Grand potential of free fermions on the corner-sharing octahedral lattice with two types of bond at T = 1

The infinite corner-sharing octahedral lattice has sites A, B and C in each cell (r₁,r₂,r₃). With a bare letter meaning cell 0, the bonds of type 1 are the translates of A–B, A–B(−1,0,0), A–B(0,0,−1), A–B(−1,0,−1), A–C, A–C(0,−1,0), A–C(0,0,−1), A–C(0,−1,−1), B–C(1,0,0) and B–C(0,−1,0); those of type 2 are the translates of B–C and B–C(1,−1,0). Spinless fermions hop with the one-particle matrix h, whose elements are −1 on type 1 and −2 on type 2, at zero chemical potential. With Boltzmann's constant 1, bound W = −T ln 2 − Ω, where Ω is the grand potential per site.

Bounds are rounded outwards (lower ones down, upper ones up), and the gaps between them come from the printed numbers. The factor by which the site weights grow is rounded up to a multiple of 1/2.

Over h's eigenvalues ε, Ω = ⟨ε⟩/2 − T⟨ln 2cosh(ε/2T)⟩. So W is the mean of g(x) = ln cosh((1/2)√x) over the spectrum of x = h². As a sum of T ln(1 + x/ν²) over Matsubara frequencies ν, g has derivatives of alternating sign. The absolute entries of h map the site weights (6, 7, 7) to (56, 66, 66), at most 19/2 times as much, so x ≤ 361/4.

Summing the squares in a row of hᵏ gives the diagonal of h²ᵏ.
At A, h²: 8×1² = 8; h⁴: 8² + 2×4² + 8×3² + 12×2² + 16×1² = 232; h⁶: 8×29² + 24² + 6×12² + 8×11² + 10×8² + 8×7² + 8×6² + 8×5² + 14×4² + 4×2² + 32×1² = 10928.
At B and C, h²: 2×2² + 6×1² = 14; h⁴: 14² + 2×6² + 4×4² + 4×3² + 10×2² + 18×1² = 426; h⁶: 2×56² + 2×43² + 4×29² + 24² + 4×16² + 6×12² + 4×11² + 4×10² + 16×8² + 4×7² + 8×6² + 4×5² + 10×4² + 12×2² + 26×1² = 18524.

For k = 0, 1, …, the moments mₖ = ⟨xᵏ⟩ begin 1, 12, 1084/3, 15992, 2626684/3, 54205272, 10850319016/3, 759997079024/3. The means of (361/4 − x)xᵏ begin 313/4, 2165/3, 49855/3, 1703150/3, 74442415/3, 3825758378/3.

A Gauss, Radau or Lobatto rule replaces the spectrum by a few weighted nodes with the same moments up to order K, fixing none, one or both ends of x's range as nodes. The others are the roots of a polynomial that is orthogonal under the weight which vanishes at those ends. The rule integrates a Hermite interpolant of g, whose remainder has one sign, so rules with a node at 0 give lower bounds and the others upper bounds.
K = 1: Lobatto gives (313/361) g(0) + (48/361) g(361/4), so W ≥ 0.539.
   Gauss gives g(12), so W ≤ 1.070.
K = 2: Radau gives (163/271) g(0) + (108/271) g(271/9), so W ≥ 0.818.
   Radau gives 0.96572 g(8660/939) + 0.03428 g(361/4) ≈ 0.8423 + 0.1391, so W ≤ 0.982.
K = 3: Lobatto gives 0.5198 g(0) + 0.4662 g(9971/433) + 0.01401 g(361/4) ≈ 0 + 0.799 + 0.057, so W ≥ 0.856.
   Gauss, from the roots of 489x² − 26226x + 138020, gives 0.8544 g(5.915) + 0.1456 g(47.72) ≈ 0.519 + 0.402, so W ≤ 0.921.
K = 4: Radau, from the roots of 6901x² − 531933x + 6820361, gives 0.4297 g(0) + 0.50896 g(16.246) + 0.06134 g(60.83) ≈ 0 + 0.6819 + 0.1967, so W ≥ 0.878.
   Radau, from the roots of x² − 41.60x + 171.3, gives 0.78424 g(4.634) + 0.20843 g(36.97) + 0.0073251 g(361/4) ≈ 0.387 + 0.490 + 0.030, so W ≤ 0.907.

Gaps are relative to the last row's midpoint, W ≈ 0.891, and some odd K are skipped.
K | W ≥ | W ≤ | gap/W
5 | 0.884 | 0.897 | 1.5%
6 | 0.8883 | 0.8938 | 0.62%
7 | 0.8894 | 0.8919 | 0.28%
8 | 0.8901 | 0.8913 | 0.13%
10 | 0.89048 | 0.89075 | 0.030%
12 | 0.890571 | 0.890631 | 0.0067%
14 | 0.890590 | 0.890604 | 0.0016%
These rules and 14 exact moments took 0.5 s. The high-temperature series begins with about 1.500 − 1.882 + 5.553 − 23.07 ≈ −17.90, with growing terms. At K = 8, knowing only x ≤ 361/2 gives W ≤ 0.8917, and having no ceiling W ≤ 0.8919, which multiply the gap by 1.3 and 1.5.

Now reverse the hopping's sign on the A–B(−1,0,0) bonds.
At A, h²: 8×1² = 8; h⁴: 8² + 6×3² + 12×2² + 18×1² = 184; h⁶: 4×27² + 25² + 21² + 17² + 13² + 12² + 11² + 3×9² + 8² + 6×7² + 12×6² + 2×5² + 17×4² + 9×3² + 6×2² + 35×1² = 6200.
At B, h²: 2×2² + 6×1² = 14; h⁴: 14² + 6×4² + 4×3² + 6×2² + 18×1² = 370; h⁶: 2×54² + 2×39² + 25² + 21² + 17² + 2×16² + 13² + 3×12² + 11² + 9² + 5×8² + 16×6² + 2×5² + 13×4² + 5×3² + 16×2² + 29×1² = 12836.
At C, h²: 2×2² + 6×1² = 14; h⁴: 14² + 2×6² + 4×4² + 2×3² + 8×2² + 20×1² = 402; h⁶: 2×54² + 2×39² + 4×27² + 2×16² + 3×12² + 2×9² + 4×8² + 6×7² + 16×6² + 14×4² + 4×3² + 16×2² + 26×1² = 14372.
The moments become 1, 12, 956/3, 11136, 457172, 20876592, …, first differing at m₂. With the same K for both models, it takes K = 5 to prove that this lowers Ω, by W ≥ 0.899 against the old bound, W ≤ 0.897.